Moment bounds for a dimer of edge-sharing t₂g ions with six electrons

The cluster has six orbitals and six electrons, with model parameters in eV:
- ion A: orbitals xz, yz and xy at ε = 0; U = 4, J = 0.8
- ion B: orbitals xz, yz and xy at ε = −0.5; U = 4, J = 0.8
Each atom has Σ εᵢnᵢ + U Σ nᵢ↑nᵢ↓, plus Kanamori's (U − 5J/2)nᵢnⱼ − 2J Sᵢ·Sⱼ + J(c†ᵢ↑c†ᵢ↓cⱼ↓cⱼ↑ + h.c.) for each pair of its orbitals. The hopping −t Σσ (c†ᵢσ cⱼσ + h.c.) has t = 0.8 for A(xy)–B(xy); t = −0.2 for A(xz)–B(yz) and A(yz)–B(xz).

E(S) is this finite model's lowest energy with total spin S, measured from 8.1 eV, the rounded minimum without hopping. Do high-degree operators on single atoms or bilinears between atoms give the better lower bound?

Bounds are rounded outwards (lower ones down, upper ones up, after a tiny safety margin that can shift even round values). Gaps and percentages come from the printed numbers, and those marked ≤ are rounded up.

Writing n(s) for n electrons with spin s, the interacting atoms have these lowest energies at and near their fillings:
- A: 2(0) at 3.2; 2(1) at 1.6; 3(1/2) at 7.2; 3(3/2) at 4.8; 4(0) at 15.2; 4(1) at 13.6
- B: 2(0) at 2.2; 2(1) at 0.6; 3(1/2) at 5.7; 3(3/2) at 3.3; 4(0) at 13.2; 4(1) at 11.6

Without hopping, a lowest state has 3(3/2) on A and 3(3/2) on B, at 4.8 + 3.3. With it, numerical eigenvectors give E(0) ≤ −0.34073, E(1) ≤ −0.29074, E(2) ≤ −0.18426 and E(3) ≤ 0.0001. For certified lower bounds we minimize ⟨H⟩ over symmetric moments that make ⟨X†Y⟩ positive semidefinite for X and Y in one list for the whole cluster, in a state annihilated by Σnᵢ − 6, by the total Sᶻ − S and S⁺, and by operators that lead to an impossible sector. The list always has 1, c, c† and the bilinears within each atom.

One route adds the bilinears between atoms, which gives the D, Q and G conditions. The other makes each interacting atom's density matrix positive, and adds the spin-½ parts of its cubic operators c†cc and quintic ones c†c†ccc, with adjoints, in which just one orbital, a hopping one, appears an odd number of times. For example, with A's orbitals numbered in order, the commutator of c₁↑ with that atom's energy is 4n₁↓c₁↑ + 1.6n₂↑c₁↑ + 2.4n₂↓c₁↑ − 0.8S⁻₂c₁↓ + 0.8c†₁↓c₂↓c₂↑ + 1.6n₃↑c₁↑ + 2.4n₃↓c₁↑ − 0.8S⁻₃c₁↓ + 0.8c†₁↓c₃↓c₃↑. Spin dressing adds Sᶻc↑ + S⁻c↓, with an ion's spin and another atom's hopping electron.

constraints | moments for each S | seconds | E(0) ≥ | E(1) ≥ | E(2) ≥ | gap/|E(0)|
atomic density matrices | 87, 176, 176 | 0.6 | −2.401 | −1.863 | −0.949 | 605%
those + cubic | 183, 368, 368 | 1.4 | −0.3652 | −0.3222 | −0.1906 | 7.2%
those + cubic + quintic | 1183, 2368, 2368 | 44 | −0.3420 | −0.3079 | −0.1896 | 0.37%
DQG | 71, 156, 156 | 0.3 | −0.3905 | −0.3176 | −0.18427 | 15%
DQG + atomic density matrices | 109, 232, 232 | 0.6 | −0.3905 | −0.3176 | −0.18427 | 15%
both routes | 1183, 2380, 2380 | 36 | −0.3420 | −0.3046 | −0.18427 | 0.37%
both + spin dressing | 1271, 2592, 2592 | 51 | −0.34134 | −0.2928 | −0.18427 | 0.18%

For the singlet, which hopping takes down to −0.341 eV, DQG leaves 39 times the gap that the atomic route does. The trial states put the triplet 49.99 meV above the singlet, and the table proves at least 47.93 meV. These are some uncertified optimal moments for S = 0, each rounded on its own, where a hop is Σσ (c†c + h.c.).

mean of | first row | with cubic | DQG | last row | trial state, symmetrized
electrons in A(xz) | 1.000 | 0.999 | 0.999 | 0.999 | 0.999
electrons in A(xy) | 1.000 | 0.991 | 0.990 | 0.992 | 0.992
electrons in B(xz) | 1.000 | 1.001 | 1.001 | 1.001 | 1.001
electrons in B(xy) | 1.000 | 1.009 | 1.010 | 1.008 | 1.008
spin squared on A | 3.750 | 3.623 | 3.614 | 3.642 | 3.642
spin squared on B | 3.750 | 3.623 | 3.614 | 3.642 | 3.642
hop A(xz)–B(yz) | −2.000 | −0.281 | −0.244 | −0.207 | −0.204
hop A(xy)–B(xy) | 2.000 | 0.750 | 0.816 | 0.738 | 0.737
spin product of A and B | −3.750 | −3.623 | −3.614 | −3.642 | −3.642

Scaling every hopping changes the comparison as follows.

S | factor | E(S) ≤ | with cubic | gap | DQG | gap
0 | 0.25 | −0.0215 | −0.0234 | 8.8% | −0.0254 | 18%
0 | 0.5 | −0.0861 | −0.0931 | 8.1% | −0.1008 | 17%
0 | 2 | −1.3008 | −1.3661 | 5.0% | −1.419 | 9.1%
0 | 4 | −4.4380 | −4.5357 | 2.2% | −4.584 | 3.3%
1 | 0.25 | −0.0180 | −0.0201 | 12% | −0.0198 | 10%
1 | 0.5 | −0.0722 | −0.0807 | 12% | −0.0793 | 9.8%
1 | 2 | −1.1542 | −1.2396 | 7.4% | −1.2285 | 6.4%
1 | 4 | −4.0170 | −4.165 | 3.7% | −4.0998 | 2.1%
2 | 0.25 | −0.010846 | −0.01098 | 1.2% | −0.010848 | ≤0.02%
2 | 0.5 | −0.043938 | −0.04489 | 2.2% | −0.043939 | ≤0.01%
2 | 2 | −0.83492 | −0.8630 | 3.4% | −0.83493 | ≤0.01%
2 | 4 | −3.33269 | −3.3668 | 1.0% | −3.33270 | ≤0.01%